A Landau-level droplet of six spin-polarized fermions at L = 25 with Gaussian repulsion: bounds from smaller clusters

Six spin-polarized fermions in the plane are restricted to one Landau level, with orbitals of angular momentum 0, 1, 2, … and total angular momentum L = 25, which leaves 35 states. A pair of relative angular momentum m (odd) has the energy V_m = (1/2)^m, as for a Gaussian potential in the lowest level. Bound the least interaction energy E.

Bounds are rounded outwards (lower ones down, upper ones up), the certificate's constant down, and the first term of each S(x) up. Gaps come from the printed numbers.

The energy is Σ V_m n_m, where n_m ≥ 0 is the mean number of pairs with that m, so conditions on the n_m bound it from below. The m of the 15 pairs sum to 6/2 times the part of L that isn't in the centre of mass, so Σ m n_m ≤ 6·25/2 = 75, a mean m ≤ 5. The optimum, on the convex hull of V_m, is n₅ = 15, with V₅ = 1/32, so E ≥ 15·(1/32) → 0.46.

The guiding-centre structure factor at wave number √x is a mean square. Averaged over directions, that says S(x) = 3 exp(x/2) + Σ n_m L_m(x) ≥ 0, with Laguerre's L_m. With the first term rounded up, that optimum has S(0.7) ≈ 4.26 + 15·(−0.573) ≈ −4.3. Imposing it at 19 points up to x = 5 gives 1.58, at n₁ ≈ 0.791, n₃ ≈ 9.43, n₉ ≈ 3.32 and n₁₁ ≈ 1.46 (rounded afterwards). The rounded certificate is V_m ≥ 0.4659 − 0.0496 m + 0.0744 L_m(0.7) + 0.306 L_m(0.8) for m = 1, 3, …, 25, so E ≥ 15·0.4659 − 0.0496·75 − 0.0744·4.26 − 0.306·4.48 ≥ 1.58.

Clusters give another bound. Let e_k(M) be the least energy of k particles with angular momentum M. Any k of the six have the same energy per pair as the whole, and a mean internal M ≤ 25(k − 1)/5, so the lower convex hull of e_k over all M ≤ 25 bounds that energy. Only M near the mean are listed, but the hull also takes in the others, bounded by diagonalization or by the hull for k − 1.
k = 3, mean M ≤ 10: for M = 5 to 15, e₃ ≥ 0.9199, 0.5332, 0.5332, 0.531, 0.2111, 0.2111, 0.2111, 0.0885, 0.0885, 0.0885, 0.0354. The hull rests on M = 9 and 12, so E ≥ (15/3)·[(2/3)·0.2111 + (1/3)·0.0885] ≥ 0.85.
k = 4, mean M ≤ 15: for M = 10 to 20, e₄ ≥ 1.1341, 1.1341, 0.9858, 0.9373, 0.6183, 0.6183, 0.6068, 0.592, 0.3196, 0.3196, 0.3109. The hull rests on M = 14 and 18, so E ≥ (15/6)·[(3/4)·0.6183 + (1/4)·0.3196] ≥ 1.35.
k = 5, mean M ≤ 20: for M = 15 to 25, e₅ ≥ 1.8638, 1.8638, 1.7622, 1.4661, 1.4661, 1.2033, 1.2033, 1.0377, 1.0377, 1.0081, 0.7468. The hull rests on M = 20, so E ≥ (15/10)·1.2033 ≥ 1.80.

From above, the best single configuration, in the orbitals 0, 3, 4, 5, 6, 7, has n₁, n₃, …, n₁₅ ≈ 3.54, 4.19, 2.07, 1.81, 1.88, 1.10, 0.42, 0 and, from all its unrounded n_m, E ≤ 2.38. Diagonalization gives 2.78, 4.72, 2.80, 1.70, 1.37, 0.95, 0.48, 0.17 and E ≤ 2.09.
bound | largest matrix | E ≥ | gap/2.09 | time
pairs | 1 | 0.46 | 78% | –
pairs and S(x) | 1 | 1.58 | 24% | 6 ms
k = 3 | 19 | 0.85 | 59% | 10 ms
k = 4 | 47 | 1.35 | 35% | 20 ms
k = 5 | 84 | 1.80 | 14% | 20 ms

For L = 22 to 27, the best of these methods, rerun at each L, put E in [2.27, 2.69], [2.12, 2.53], [1.96, 2.37], [1.80, 2.09], [1.69, 2.09], [1.58, 1.91].